Bounds on the addition energy of an 11-site piece of the triangular lattice in the Hubbard model

The sites, with one orbital each, lie on a triangular grid:

   1
 2   3   4   5   6
   7       8   9
        10  11

The 17 nearest-neighbour bonds are 1–2–3–4–5–6, 8–9, 10–11, 1–3, 2–7, 3–7, 4–8, 5–8, 5–9, 6–9, 8–10, 8–11 and 9–11. The Hamiltonian is H = −t Σ hᵢⱼ + U Σ nᵢ↑nᵢ↓, where hᵢⱼ = Σσ (c†ᵢσ cⱼσ + h.c.) hops along a bond. Here t = 1 and U = 6, so energies are in units of t.

E(N) is the lowest energy of this finite lattice model with N electrons and any spin. We bound Δ = E(13) + E(11) − 2E(12).

Bounds are rounded outwards (lower ones down, upper ones up). Differences and percentages come from the printed numbers.

The one-electron levels are −3.488, −2.647, −1.280, −0.718, 0, 0.568, 0.793, 1.376, 1.585, 1.737 and 2.075, so 12 free electrons close a shell below a gap of 0.225. Site by site, the frontier orbitals are (0.02, 0.06, −0.08, −0.06, 0.17, 0.46, 0.02, −0.06, −0.43, 0.68, −0.32) at 0.568 and (0.08, 0.46, −0.52, −0.20, 0.33, −0.37, 0.08, 0.35, −0.04, −0.09, −0.28) at 0.793.

energy | N = 11 | N = 12 | N = 13 | second difference
free electrons | −15.698 | −15.130 | −14.337 | 0.225
least interaction energy | 0 | 6 | 12 | 0
best determinant found (upper bounds) | −4.189 | 0.240 | 4.918 | 0.249
Lanczos vector (upper bounds) | −5.340 | −1.030 | 3.662 | 0.382

The Lanczos vectors have spins 1/2, 0 and 1/2. To prove Δ > 0, lower bounds on E(11) and E(13) must add up to more than 2×(−1.030) = −2.060. For each N we minimize ⟨H⟩ over moments for which ⟨A†B⟩ is a positive semidefinite matrix and ⟨A†(Σnᵢ − N)⟩ = 0, averaging over the symmetry (1↔7), and verify the dual solution in interval arithmetic. For N = 11 and 13 every multiplet has a member with total Sᶻ = ½, so that is fixed too. Rung 0 draws A and B from 1, cᵢσ, nᵢ, nᵢ↑nᵢ↓, cᵢ↑cᵢ↓ and the spins Sᵢ, and each later rung adds a family, all together with adjoints, spin-rotated images and i ↔ j.

rung | added | most moments | seconds | E(11) ≥ | E(12) ≥ | E(13) ≥ | Δ ≥ | Δ ≤
0 | – | 625 | 0.7 | −15.014 | −8.848 | −2.280 | −15.234 | 16.018
1 | nᵢ↓cᵢ↑ on the 11 sites | 899 | 1.1 | −7.545 | −3.484 | 1.554 | −3.931 | 5.290
2 | Sᶻᵢcⱼ↑ + S⁻ᵢcⱼ↓ on the 17 bonds | 2700 | 15 | −6.123 | −2.030 | 2.926 | −1.137 | 2.382

No rung decides the sign of Δ, which the trial states put at 0.382. The last brackets on the three energies are 0.783, 1.000 and 0.736 wide, which makes that on Δ 3.519 wide, or 921% of the trial states' |Δ|.

Rung 2 gives these bounds when it is told less about the sector.

rung 2 with | E(11) ≥ | E(12) ≥ | E(13) ≥ | Δ ≥ | Δ ≤
no condition on Sᶻ | −6.161 | −2.030 | 2.903 | −1.198 | 2.382
only ⟨Σnᵢ⟩ = N | −6.161 | −2.030 | 2.903 | −1.198 | 2.382

These are some of the last rung's uncertified moments, with the symmetry-averaged trial states' in brackets.

moment | N = 11 | N = 12 | N = 13
⟨n₁⟩ | 0.991 (0.977) | 1.069 (0.991) | 1.179 (1.256)
⟨n₂⟩ | 1.005 (1.014) | 1.094 (1.010) | 1.191 (1.234)
⟨n₃⟩ | 1.012 (1.020) | 1.113 (1.084) | 1.191 (1.199)
⟨n₄⟩ | 1.014 (1.008) | 1.118 (1.146) | 1.195 (1.174)
⟨n₅⟩ | 0.993 (0.997) | 1.095 (1.156) | 1.178 (1.175)
⟨n₆⟩ | 1.005 (1.000) | 1.085 (1.125) | 1.166 (1.136)
⟨n₈⟩ | 0.985 (0.991) | 1.094 (1.139) | 1.182 (1.145)
Σ⟨nᵢ↑nᵢ↓⟩ | 0.779 (0.757) | 1.498 (1.523) | 2.329 (2.396)

Around other electron numbers, rung 2 gives:

N | E(N) ≥ | E(N) ≤ | Δ ≥ | trial Δ | Δ ≤
8 | −11.578 | −11.066 | – | – | –
9 | −10.476 | −9.934 | −0.461 | 0.840 | 1.924
10 | −8.751 | −7.962 | −0.675 | 0.650 | 2.228
11 | −6.123 | −5.340 | −0.101 | 1.688 | 3.254
12 | −2.030 | −1.030 | −1.137 | 0.382 | 2.382
13 | 2.926 | 3.662 | −0.956 | 0.635 | 2.107
14 | 8.398 | 8.989 | −0.682 | 0.632 | 1.814
15 | 14.370 | 14.948 | −0.716 | 0.422 | 1.578
16 | 20.782 | 21.329 | – | – | –